Sums of squares for the bond-alternating XXZ chain

Each cell n ∈ ℤ has two spins ½, with Pauli matrices (Xₙ, Yₙ, Zₙ) and (X′ₙ, Y′ₙ, Z′ₙ), and

H = Σₙ [XₙX′ₙ + YₙY′ₙ + ZₙZ′ₙ + 1.5 (X′ₙXₙ₊₁ + Y′ₙYₙ₊₁) − 0.75 Z′ₙZₙ₊₁].

Bound the ground-state energy per cell, e, by writing H as a constant plus squares.

Bounds are rounded outwards (lower ones down, upper ones up), but values after ≈ are rounded to the nearest. Gaps come from the printed numbers.

Term by term, e ≥ −6.75. Anticommuting terms do better: (Z₁Z′₁ + 1.5X′₁X₂)² = 3.25, (Y₁Y′₁ − 0.75Z′₁Z₂)² = 1.5625 and (X₁X′₁ + 1.5Y′₁Y₂)² = 3.25, so e ≥ −√3.25 − 1.25 − √3.25 ≥ −4.856.

A square A†A has a nonnegative mean, and a Pauli string's lies in [−1, 1]. Write ≃ for equality once summed over translates.
A = 6 + 2Z₁Z′₁ + 3X′₁X₂ + 3Y′₁Y₂ has A†A = 58 + 24Z₁Z′₁ + 36X′₁X₂ + 36Y′₁Y₂ − 18Z′₁Z₂.
The summand of H is then ≃ (1/24) A†A − 29/12 + X₁X′₁ + Y₁Y′₁, so e ≥ −29/12 − 1 − 1 = −53/12 ≈ −4.4167.

A better choice:
B = 5 + 9X₁X′₁ − 5Z₁Z′₁ + 5Y′₁Y₂ − 5Z′₁Z₂ − 4Z₁Z₂ has B†B = 197 + 90X₁X′₁ + 90Y₁Y′₁ − 10Z₁Z′₁ + 50X′₁X₂ + 50Y′₁Y₂ − 10Z′₁Z₂ + 10Z₁Z₂.
C = 9 + 7Z₁Z′₁ + 5X′₁X₂ + 5Y′₁Y₂ − 2Z′₁Z₂ + Z₁Z₂ has C†C = 185 + 122Z₁Z′₁ + 110X′₁X₂ + 110Y′₁Y₂ − 72Z′₁Z₂ − 10Z₁Z₂.
The summand of H is then ≃ 0.0102 B†B + 0.009 C†C − 3.6744 + 0.082 X₁X′₁ + 0.082 Y₁Y′₁ + 0.004 Z₁Z′₁ − 0.012 Z₁Z₂, so e ≥ −3.6744 − 0.082 − 0.082 − 0.004 − 0.012 = −3.8544.

Matrix-product states of bond dimension χ give e ≤ −3.356 (χ = 2), −3.518 (χ = 4) and −3.522 (χ = 8 to 32). From its unrounded means, the best has ⟨B†B⟩ = 12.2 and ⟨C†C⟩ = 19.38. With their weights these contribute 0.124 + 0.174 = 0.298 to its excess of about 0.332 over −3.8544, and the leftover strings the rest. The best product state found has −2.500, which puts the correlation energy at about 1.022. Gaps to −3.522 below are fractions of that.

A semidefinite program finds the best squares built from all strings, of limited length, in a window of sites (ordered 1, 1′, 2, …), with leftover terms of H bounded by their size:

most factors | most sites spanned | window | strings | e ≥ | gap | time
1 | 1 | 4 | 13 | −6.75 | 316% | 0.02 s
1 | 1 | 12 | 37 | −6.75 | 316% | 0.02 s
2 | 2 | 4 | 40 | −3.811 | 28% | 0.02 s
2 | 2 | 10 | 112 | −3.597 | 7.3% | 0.09 s
2 | 3 | 6 | 100 | −3.628 | 10% | 0.07 s
3 | 3 | 4 | 112 | −3.811 | 28% | 0.05 s
3 | 3 | 6 | 208 | −3.610 | 8.6% | 0.3 s
2 | 3 | 10 | 184 | −3.573 | 5.0% | 0.6 s
3 | 3 | 8 | 304 | −3.559 | 3.6% | 3 s
3 | 4 | 6 | 397 | −3.610 | 8.6% | 0.7 s
4 | 4 | 6 | 640 | −3.610 | 8.6% | 2 s

So −3.559 ≤ e ≤ −3.522. The lower bound comes from the row (3, 3, 8), by a separate certificate that is not printed. The row (2, 2, 10) falls from −3.597 to −3.616 when the squares may not use Y′ₙ anywhere, −3.616 without X′ₙ, −3.616 without Yₙ, −3.616 without Xₙ, −3.611 without Zₙ, −3.611 without Z′ₙ, −3.600 without ZₙX′ₙ and −3.600 without YₙZ′ₙ. Other strings, which it uses no more than these, were not tested.

uncertified mean | best row's optimum | trial state
XₙX′ₙ | −0.867 | −0.884
YₙY′ₙ | −0.867 | −0.884
ZₙZ′ₙ | −0.746 | −0.782
X′ₙXₙ₊₁ | −0.375 | −0.328
Y′ₙYₙ₊₁ | −0.375 | −0.328
Z′ₙZₙ₊₁ | −0.063 | −0.014
ZₙZₙ₊₁ | −0.081 | −0.091